The low levels of HeH₁₄¹⁵⁺ as a capped heptagonal prism

Nuclei 1–7 (charge 1) are at height z = 0.36, 0.69 from the z axis, at azimuths 0°, 360/7°, …, 2160/7°; nuclei 8–14 (charge 1) are at height z = −0.36, 0.69 from the z axis, at azimuths 0°, 360/7°, …, 2160/7°; nucleus 15 (charge 2) is at (0,0,1.08). They are held fixed. An electron in ℝ³, at distances r₁, …, r₁₅ from them, has H = −½Δ − 1/r₁ − … − 1/r₁₄ − 2/r₁₅ in atomic units. Which levels lie below −8.82, and in what order?

Bounds are rounded outwards (lower ones down, upper ones up). Gaps come from the printed bounds.

The point group C₇v makes the sites within {1–7} and {8–14} equivalent. Its 5 symmetry sectors are named here by a function that belongs to each, about the centroid, (s) being the invariant one and φ the azimuth; (x,y), (xy) and (cos 3φ) are 2-fold. The second level of (s) is called 2(s). One s orbital on each of the 15 sites spans 3×(s), 2×(x,y), 2×(xy) and 2×(cos 3φ), and the 45 p orbitals span 5×(s), 7×(x,y), 6×(xy), 6×(cos 3φ) and 2×(sin 7φ).

The table gives the distances Rᵢⱼ and, from their unrounded values, the potential of the other charges Zⱼ and ⟨H⟩ (rounded up) in each nucleus's own 1s orbital.
site | to 1–7 | to 8–14 | to 15 | Σ Zⱼ/Rᵢⱼ | 1s energy
1 | 0.599 (×2), 1.08 (×2), 1.35 (×2) | 0.72, 0.936 (×2), 1.30 (×2), 1.53 (×2) | 0.997 | 15.1 | −11.1
8 | 0.72, 0.936 (×2), 1.30 (×2), 1.53 (×2) | 0.599 (×2), 1.08 (×2), 1.35 (×2) | 1.60 | 14.3 | −10.7
15 | 0.997 (×7) | 1.60 (×7) | – | 11.4 | −12.9

By Birman–Schwinger, the levels below −(4.2)²/2 are as many as the eigenvalues above 4.2 of Σ ZᵢPᵢₙ/n, where Zᵢ is site i's charge and Pᵢₙ projects on its shell n of Sturmians (hydrogen orbitals with exponent 4.2) in the inner product of −½Δ + 8.82. Past shell N, replacing 1/n by 0 can only lower that count, and by 1/(N+1) only raise it. The larger count is finite once 16/(N+1) < 4.2, from N = 3 on. Interval arithmetic gives these numbers of levels in each sector, and of states in all:
N | (s) | (x,y) | (xy) | others | states | time
2 | ≥1 | ≥0 | ≥0 | ≥0 | ≥1 | 8 ms
3 | 1–11 | 0–8 | 0–6 | 0–5 | 1–49 | 30 ms
4 | 2–5 | 1–2 | 0–2 | 0 | 4–13 | 40 ms
6 | 4 | 2 | 1 | 0 | 10 | 0.1 s
So exactly 10 states, not counting spin, lie below −8.82.

Moving the exponent from 4.2 until a count changes encloses each level E.
level | N=4 (0.2 s) | N=8 (0.8 s) | N=11 (4.4 s) | functions | last gap/(−E)
1(s) | [−16.9, −15.6] | [−16.779, −16.758] | [−16.7744, −16.7663] | 648 | 0.05%
2(s) | [−14.1, −11.4] | [−13.684, −13.621] | [−13.670, −13.647] | 648 | 0.2%
3(s) | [−11.9, −7.7] | [−10.83, −10.68] | [−10.792, −10.745] | 648 | 0.4%
4(s) | [−10.4, −7.1] | [−10.086, −10.060] | [−10.0817, −10.0770] | 648 | 0.05%
1(x,y) | [−14.1, −11.6] | [−13.865, −13.831] | [−13.858, −13.845] | 1088 | 0.09%
2(x,y) | [−11.2, −7.0] | [−10.539, −10.480] | [−10.529, −10.513] | 1088 | 0.2%
1(xy) | [−11.1, −7.0] | [−10.554, −10.500] | [−10.544, −10.529] | 1081 | 0.1%
Of 14 pairs of levels in different sectors, these columns order 7, 13 and 13. N = 11 proves 1(s) < 1(x,y) < 2(s) < 3(s) < (1(xy), 2(x,y), overlapping) < 4(s).

The first excitation, to 1(x,y), costs between 2.90 and 2.93.

With all lengths times 0.5, N = 11 gives 1(s) in [−29.6248, −29.6180], 1(x,y) in [−21.0706, −21.0621], 2(s) in [−20.943, −20.928], 3(s) in [−14.4063, −14.4018], 1(xy) in [−13.1780, −13.1715], 2(x,y) in [−13.2427, −13.2351] and 4(s) in [−13.285, −13.269]. So on the way 1(xy) crosses 4(s) and 2(x,y) crosses 4(s).